⁹⁵Ag in the p1/2–g9/2 shell model with a surface delta force, spin 1/2

⁹⁵Ag is modelled as nine protons and ten neutrons outside an inert ⁷⁶Sr core, in the finite basis of the orbits 1p1/2 and 0g9/2 at ε = 0 and 0.9 MeV. They interact only through the surface delta force −4πA δ(Ω₁₂), with all radial integrals set to 1 and A = 0.25 MeV for pairs of isospin 0 and 0.2 MeV for isospin 1. Bound E, the lowest of the 32 levels with spin I = 1/2 and either parity.

After allowing for any numerical error, bounds are rounded outwards (lower ones down, upper ones up). Gaps come from the printed numbers.

Diagonal elements of the interaction V, in MeV:
p1/2–p1/2, J = 0, 1: −0.20, −0.25
p1/2–g9/2, J = 4, 5: −0.50, −0.27 (T = 0) and 0, −0.18 (T = 1)
g9/2–g9/2, J = 0…9: −1.00, −0.64, −0.24, −0.28, −0.13, −0.23, −0.07, −0.25, −0.04, −0.45
Between J = 0 pairs in p1/2, g9/2, V ≈ [−0.20, −0.45; −0.45, −1.00].

Average over all determinants of protons (p1/2)² (g9/2)⁷, neutrons (p1/2)² (g9/2)⁸. Pair counts times means of the unrounded V, isospin 0 then 1, are 3·(−0.2500) + 3·(−0.2000) for p1/2–p1/2, 15·(−0.3750) + 45·(−0.1000) for p1/2–g9/2 and 30.8·(−0.3409) + 74.2·(−0.1111) for g9/2–g9/2. With Σε = 13.5, this centroid, taken without regard to spin, is −16.72.

H is the sum over 171 pairs of V + (ε₁ + ε₂)/18, whose lowest eigenvalues, with their (J, T), are at least −1.118 (0⁺, 1), −0.724 (1⁺, 0), −0.451 (4⁻, 0) and −0.354 (9⁺, 0). So E ≥ 171·(−1.118) ≥ −191.18. By Sasaki's bound one pair state holds at most (19 − 1)/2 = 9 pairs, so filling the multiplets gives E ≥ 27·(−1.118) + 27·(−0.724) + 81·(−0.451) + 36·(−0.354) ≥ −99.01.

Minimizing ⟨H⟩ over two-body density matrices that obey necessary conditions gives a lower bound. Coupled to good angular momentum, the matrix has 18 entries, with ⟨I²⟩ = 3/4 and ⟨T²⟩ ≥ 3/4. D, Q and G require ⟨O†O⟩ ≥ 0 for O = aa, a†a† and a†a, and T1 and T2 require ⟨O†O + OO†⟩ ≥ 0 for a†a†a† and a†a†a, in blocks labelled by the rank, parity and isospin of O. Where a row's optimum clearly violates a block not yet imposed, one is named.
conditions | blocks, largest size | E ≥ | gap | violated eigenvalue | time
D | 14, 2 | −124.27 | 7474% | G(1⁺, 0): −37 | 10 ms
DQ | 28, 2 | −23.63 | 387% | G(1⁺, 0): −0.31 | 20 ms
DG | 38, 2 | −20.48 | 165% | Q(7⁺, 0): −0.14 | 20 ms
DQG | 52, 2 | −19.97 | 129% | T2(5/2⁺, 1/2): −0.069 | 30 ms
+T1 | 93, 5 | −19.97 | 129% | T2(5/2⁺, 1/2): −0.068 | 60 ms
+T2 | 140, 16 | −19.53 | 98% | – | 0.1 s
From above, diagonalization in the better parity sector (487 states, 0.1 s) gives −18.14. So −19.53 ≤ E ≤ −18.14 MeV, with the lower bound from the +T2 row, whose own certificate isn't printed. Gaps to that upper bound are shares of 1.42 MeV, the trial state's gain below the centroid.

In the trial state, the DQG certificate's squares make up its gap of 1.83 MeV (G 83%, Q 17%). Of its 24 G blocks, these matter most. Listed, from unrounded values, are the lowest eigenvalue at the DQ optimum, the MeV lost if the block is dropped, its squares' value in the trial state, and the main transitions in its leading square.
block | eigenvalue | loss | value | transitions
(5⁻, 0) | −0.31 | 0.23 | 0.88 | 83% g9/2→p1/2, 17% p1/2→g9/2
(3⁺, 0) | −0.20 | 0.15 | 0.01 | 100% g9/2→g9/2
(5⁺, 0) | −0.29 | 0.11 | 0.04 | 100% g9/2→g9/2
(1⁺, 1) | −0.26 | 0.11 | 0.50 | 70% g9/2→g9/2, 30% p1/2→p1/2
(1⁺, 0) | −0.31 | 0.024 | 0.05 | 83% g9/2→g9/2, 17% p1/2→p1/2
(7⁺, 0) | −0.31 | 0.020 | 0.03 | 100% g9/2→g9/2

The orbits' occupations (uncertified), and the number of pairs in the fullest J = 0 isotriplet:
optimum | p1/2 | g9/2 | pairs
DQ | 3.58 | 15.42 | 7.94
DQG | 3.83 | 15.17 | 4.14
+T1 | 3.83 | 15.17 | 4.14
+T2 | 3.83 | 15.17 | 3.94
diagonalization | 2.95 | 16.05 | 3.83

The lowest level of each of these spins, with the same H, has these two lower bounds and upper bound:
I | DQG | +T2 | E ≤
1/2 | −19.97 | −19.53 | −18.14
3/2 | −19.96 | −19.51 | −18.15
5/2 | −19.94 | −19.48 | −18.28
7/2 | −19.92 | −19.44 | −18.47
9/2 | −19.88 | −19.38 | −18.86
11/2 | −19.83 | −19.32 | −18.24
13/2 | −19.77 | −19.24 | −18.26
These figures can't order I = 1/2, 3/2, 5/2, 7/2, 11/2 or 13/2 against I = 9/2.